Local energies for two bosons and an impurity on two triangles that share a side

The bonds ⟨ij⟩ are 1–2, 1–3, 2–3, 2–4, 3–4. Two bosons hop with amplitude −t and an impurity with −t′. Two bosons on one site have energy U, and each boson on the impurity's site adds V. Enclose the lowest eigenvalue E₀ for
  (a) t = 2; t′ = 2 on 2–3 and 3 elsewhere; U = 6; V = 3
  (b) t = 2; t′ = 1; U = −8; V = −1

Bounds are rounded outwards (lower ones down, upper ones up). Percentages come from the rounded numbers as printed.

(a) Let ψ depend on the particles' sites, in the order named. No off-diagonal element is positive, so by Perron–Frobenius some ground state is nonnegative and has every symmetry. Up to the site permutations (1 4) and (2 3), and exchanging the bosons, the amplitudes (with their weights) are ψ₁ on [1,1,1] (2), ψ₂ on [1,1,2] (4), ψ₃ on [1,1,4] (2), ψ₄ on [1,2,1] (8), ψ₅ on [1,2,2] (8), ψ₆ on [1,2,3] (8), ψ₇ on [1,2,4] (8), ψ₈ on [1,4,1] (4), ψ₉ on [1,4,2] (4), ψ₁₀ on [2,2,1] (4), ψ₁₁ on [2,2,2] (2), ψ₁₂ on [2,2,3] (2), ψ₁₃ on [2,3,1] (4), ψ₁₄ on [2,3,2] (4). The weight w counts the configurations that share an amplitude. H is symmetric for the squared norm Σ wψ², and ⟨H⟩ = Σ wψ(Hψ)/Σ wψ². On the amplitudes, H acts as
  (Hψ)₁ = 12ψ₁ − 6ψ₂ − 8ψ₄
  (Hψ)₂ = −3ψ₁ + 4ψ₂ − 3ψ₃ − 4ψ₅ − 4ψ₆
  (Hψ)₃ = −6ψ₂ + 6ψ₃ − 8ψ₇
  (Hψ)₄ = −2ψ₁ + ψ₄ − 3ψ₅ − 3ψ₆ − 2ψ₈ − 2ψ₁₀ − 2ψ₁₃
  (Hψ)₅ = −2ψ₂ − 3ψ₄ + 3ψ₅ − 4ψ₆ − 3ψ₇ − 2ψ₉ − 2ψ₁₁ − 2ψ₁₄
  (Hψ)₆ = −2ψ₂ − 3ψ₄ − 4ψ₅ − 3ψ₇ − 2ψ₉ − 2ψ₁₂ − 2ψ₁₄
  (Hψ)₇ = −2ψ₃ − 3ψ₅ − 3ψ₆ − 2ψ₇ − 2ψ₈ − 2ψ₁₀ − 2ψ₁₃
  (Hψ)₈ = −4ψ₄ − 4ψ₇ + 3ψ₈ − 6ψ₉
  (Hψ)₉ = −4ψ₅ − 4ψ₆ − 6ψ₈ − 2ψ₉
  (Hψ)₁₀ = −4ψ₄ − 4ψ₇ + 6ψ₁₀ − 3ψ₁₁ − 3ψ₁₂ − 4ψ₁₃
  (Hψ)₁₁ = −8ψ₅ − 6ψ₁₀ + 12ψ₁₁ − 2ψ₁₂ − 4ψ₁₄
  (Hψ)₁₂ = −8ψ₆ − 6ψ₁₀ − 2ψ₁₁ + 6ψ₁₂ − 4ψ₁₄
  (Hψ)₁₃ = −4ψ₄ − 4ψ₇ − 4ψ₁₀ − 6ψ₁₄
  (Hψ)₁₄ = −4ψ₅ − 4ψ₆ − 2ψ₁₁ − 2ψ₁₂ − 6ψ₁₃ + ψ₁₄
The row sums are −2, −10, −8, −13, −15, −18, −16, −11, −16, −12, −8, −14, −18, −17, so E₀ ≥ −18 (Gershgorin).

For any positive ψ, the lowest level is a weighted average of the entry-by-entry ratios Hψ/ψ, as the overlap of ψ with that nonnegative ground state shows. So the least ratio is a lower bound (Barta), while ⟨H⟩ is an upper bound. ψ = (2, 3, 3, 4, 5, 6, 5, 4, 5, 4, 4, 5, 6, 6) gives Hψ = (−26, −47, −40, −61, −72, −85, −77, −54, −78, −63, −50, −74, −88, −92), with ratios of about −13, −15.67, −13.33, −15.25, −14.4, −14.17, −15.4, −13.5, −15.6, −15.75, −12.5, −14.8, −14.67, −15.33. The least gives E₀ ≥ −63/4 = −15.75, and ⟨H⟩ = (−104 − 564 − 240 − 1952 − 2880 − 4080 − 3080 − 864 − 1560 − 1008 − 400 − 740 − 2112 − 2208)/(8 + 36 + 18 + 128 + 200 + 288 + 200 + 64 + 100 + 64 + 32 + 50 + 144 + 144) = −1816/123 ≤ −14.7642.

ψ = (7, 10, 10, 14, 16, 19, 17, 13, 17, 14, 13, 17, 20, 20) gives Hψ = (−88, −151, −136, −199, −241, −285, −253, −187, −252, −210, −170, −240, −300, −300), with ratios of about −12.57, −15.1, −13.6, −14.21, −15.06, −15, −14.88, −14.38, −14.82, −15, −13.08, −14.12, −15, −15. The least gives E₀ ≥ −151/10 = −15.1, and ⟨H⟩ = (−1232 − 6040 − 2720 − 22288 − 30848 − 43320 − 34408 − 9724 − 17136 − 11760 − 4420 − 8160 − 24000 − 24000)/(98 + 400 + 200 + 1568 + 2048 + 2888 + 2312 + 676 + 1156 + 784 + 338 + 578 + 1600 + 1600) ≤ −14.7763.

Hence −15.1 ≤ E₀ ≤ −14.7763, a gap of 2.2% of the trial energy's depth below the best unsymmetrized configuration (at 0). Numerically (uncertified) E₀ ≈ −14.7855, so the lower bound has 97% of the slack.

(b) Now
  (Hψ)₁ = −10ψ₁ − 2ψ₂ − 8ψ₄
  (Hψ)₂ = −ψ₁ − 9ψ₂ − ψ₃ − 4ψ₅ − 4ψ₆
  (Hψ)₃ = −2ψ₂ − 8ψ₃ − 8ψ₇
  (Hψ)₄ = −2ψ₁ − 3ψ₄ − ψ₅ − ψ₆ − 2ψ₈ − 2ψ₁₀ − 2ψ₁₃
  (Hψ)₅ = −2ψ₂ − ψ₄ − ψ₅ − 3ψ₆ − ψ₇ − 2ψ₉ − 2ψ₁₁ − 2ψ₁₄
  (Hψ)₆ = −2ψ₂ − ψ₄ − 3ψ₅ − ψ₇ − 2ψ₉ − 2ψ₁₂ − 2ψ₁₄
  (Hψ)₇ = −2ψ₃ − ψ₅ − ψ₆ − 2ψ₇ − 2ψ₈ − 2ψ₁₀ − 2ψ₁₃
  (Hψ)₈ = −4ψ₄ − 4ψ₇ − ψ₈ − 2ψ₉
  (Hψ)₉ = −4ψ₅ − 4ψ₆ − 2ψ₈ − ψ₉
  (Hψ)₁₀ = −4ψ₄ − 4ψ₇ − 8ψ₁₀ − ψ₁₁ − ψ₁₂ − 4ψ₁₃
  (Hψ)₁₁ = −8ψ₅ − 2ψ₁₀ − 10ψ₁₁ − ψ₁₂ − 4ψ₁₄
  (Hψ)₁₂ = −8ψ₆ − 2ψ₁₀ − ψ₁₁ − 8ψ₁₂ − 4ψ₁₄
  (Hψ)₁₃ = −4ψ₄ − 4ψ₇ − 4ψ₁₀ − 2ψ₁₄
  (Hψ)₁₄ = −4ψ₅ − 4ψ₆ − 2ψ₁₁ − 2ψ₁₂ − 2ψ₁₃ − 2ψ₁₄
The row sums are −20, −19, −18, −13, −14, −13, −12, −11, −11, −22, −25, −23, −14, −16, so E₀ ≥ −25.

ψ = (3, 3, 3, 2, 3, 2, 2, 2, 2, 4, 6, 4, 3, 3) gives Hψ = (−52, −53, −46, −35, −41, −37, −33, −22, −26, −70, −108, −74, −38, −52), with ratios of about −17.33, −17.67, −15.33, −17.5, −13.67, −18.5, −16.5, −11, −13, −17.5, −18, −18.5, −12.67, −17.33. The least gives E₀ ≥ −37/2 = −18.5, and ⟨H⟩ = (−312 − 636 − 276 − 560 − 984 − 592 − 528 − 176 − 208 − 1120 − 1296 − 592 − 456 − 624)/(18 + 36 + 18 + 32 + 72 + 32 + 32 + 16 + 16 + 64 + 72 + 32 + 36 + 36) = −1045/64 ≤ −16.3281.

ψ = (8, 7, 5, 5, 6, 5, 4, 3, 4, 9, 15, 11, 5, 7) gives Hψ = (−134, −120, −86, −76, −96, −85, −63, −47, −54, −154, −255, −189, −86, −120), with ratios of about −16.75, −17.14, −17.2, −15.2, −16, −17, −15.75, −15.67, −13.5, −17.11, −17, −17.18, −17.2, −17.14. The least gives E₀ ≥ −86/5 = −17.2, and ⟨H⟩ = (−2144 − 3360 − 860 − 3040 − 4608 − 3400 − 2016 − 564 − 864 − 5544 − 7650 − 4158 − 1720 − 3360)/(128 + 196 + 50 + 200 + 288 + 200 + 128 + 36 + 64 + 324 + 450 + 242 + 100 + 196) ≤ −16.6364.

Hence −17.2 ≤ E₀ ≤ −16.6364, a gap of 8.5% of the trial energy's depth below the best unsymmetrized configuration (at −10). Numerically E₀ ≈ −16.6924, so the lower bound has 90% of the slack.